A donor off centre in a square quantum well

An electron between hard walls at z = 0 and 0.75 has H = ½p² − 1/r, with r measured from z = 0.1875 on the axis, in effective atomic units. In the continuum, enclose E, the second level with L_z = 0, measured from (8/9)π².

Bounds are rounded outwards (lower ones down, upper ones up), with the costs Δ rounded down, and θ and the lowest K up. Percentages come from the printed bounds, and the one after “at most” is rounded up.

With ρ the distance in the plane, 1/r ≤ 1/ρ gives the two-dimensional level n = 3/2, E ≥ −2/9.

Subband n is sin(nπz/0.75). The next six subbands, 2, 3, 4, 5, 6 and 7, cost 3, 8, 15, 24, 35 and 48 times (8/9)π² more than the lowest, or at least Δ = 26.3, 70.1, 131, 210, 307 and 421. Hydrogen's ground state gives ⟨1/r⟩ ≤ √(2⟨K⟩) for the whole kinetic energy K. The ratio of that bound to K's excess over the threshold falls as K grows. So in the higher subbands it is greatest at their lowest K, about 35.1, where it's √70.2/26.3 ≤ θ = 0.32. So 0.68Δ is left after the attraction. Let V(ρ) be the elements of 1/r from the lowest subband, with V₁ the diagonal one. Keeping that subband alone, the planar well of depth V₁ bounds E from above. Completing a square with each higher subband's remaining cost gives the deeper well W = V₁ + ΣV²/(0.68Δ), which bounds it from below. The table shows three of the V. Its W sums five, unrounded, and charges the rest of the variance to the sixth Δ.
ρ | 1/ρ | V₁ | V to 2 | V to 3 | V to 4 | variance of 1/r | W | 0.98/ρ + 0.007
0.03 | 33.3 | 8.52 | 6.0 | 2.3 | −0.87 | 60 | 10.8 | 32.7
0.06 | 16.7 | 6.69 | 3.7 | 0.92 | −0.65 | 18 | 7.51 | 16.3
0.1 | 10.0 | 5.36 | 2.3 | 0.27 | −0.42 | 5.9 | 5.66 | 9.81
0.2 | 5.00 | 3.65 | 0.91 | −0.077 | −0.13 | 0.86 | 3.70 | 4.91
0.4 | 2.50 | 2.21 | 0.24 | −0.063 | −0.012 | 0.061 | 2.21 | 2.46
0.8 | 1.25 | 1.20 | 0.042 | −0.016 | 0.0013 | 0.0020 | 1.20 | 1.23
2 | 0.500 | 0.497 | 0.0031 | −0.0013 | 2.2e-4 | 1.1e-5 | 0.497 | 0.497
3 | 0.333 | 0.332 | 9.3e-4 | −3.9e-4 | 7.0e-5 | 1.0e-6 | 0.332 | 0.334
6 | 0.167 | 0.167 | 1.2e-4 | −4.9e-5 | 9.2e-6 | 1.6e-8 | 0.167 | 0.170
10 | 0.100 | 0.100 | 2.5e-5 | −1.1e-5 | 2.0e-6 | 7.6e-10 | 0.100 | 0.105
The last column is proved to exceed W, so E ≥ −0.007 − 0.98²/(2·1.5²) ≥ −0.221. The mean squared separation along z is 0.5625·(7/48 − 0.5/π²) ≈ 0.0535, so far out V₁ ≈ 1/ρ − 0.0268/ρ³.

Fine staircases put V₁'s level between −0.17769 and −0.17737, so E ≤ −0.17737. All the V² add up to the variance of 1/r in the lowest subband, so W's sum can stop after a few terms, with the remainder charged to the next Δ:
terms | next Δ | lower | gap/binding | seconds
0 | 26.3 | −0.18080 | 1.9% | 0.7
1 | 70.1 | −0.18007 | 1.5% | 0.7
2 | 131 | −0.17990 | 1.4% | 0.7
3 | 210 | −0.17983 | 1.4% | 0.7
5 | 421 | −0.17980 | 1.4% | 0.6
So one subband misses at most 1.4% of the binding energy, which is taken at the upper bound. The staircases' own error is 13% of the last gap.

The one-subband state has ⟨ρ⟩ ≈ 4.34 and ⟨V₁⟩ ≈ 0.330, and ⟨V²⟩/Δ is 0.034/26.3 ≈ 0.0013 for 2, 0.0028/70.1 ≈ 4.0e-5 for 3, 8.1e-4/131 ≈ 6.2e-6 for 4, 0.0037/210 ≈ 1.8e-5 for 5 and 0.0033/307 ≈ 1.1e-5 for 6 (uncertified).

Moving the donor (at the centre only odd n couple):
its z | θ | lower | upper | gap/binding
0.375 | 0.18 | −0.19152 | −0.19038 | 0.60%
9/32 | 0.32 | −0.18879 | −0.18667 | 1.1%
0.1875 | 0.32 | −0.17980 | −0.17737 | 1.4%
0.09375 | 0.32 | −0.16777 | −0.16643 | 0.81%
0 | 0.32 | −0.157449 | −0.156827 | 0.40%
−0.1875 | 0.32 | −0.142878 | −0.142575 | 0.21%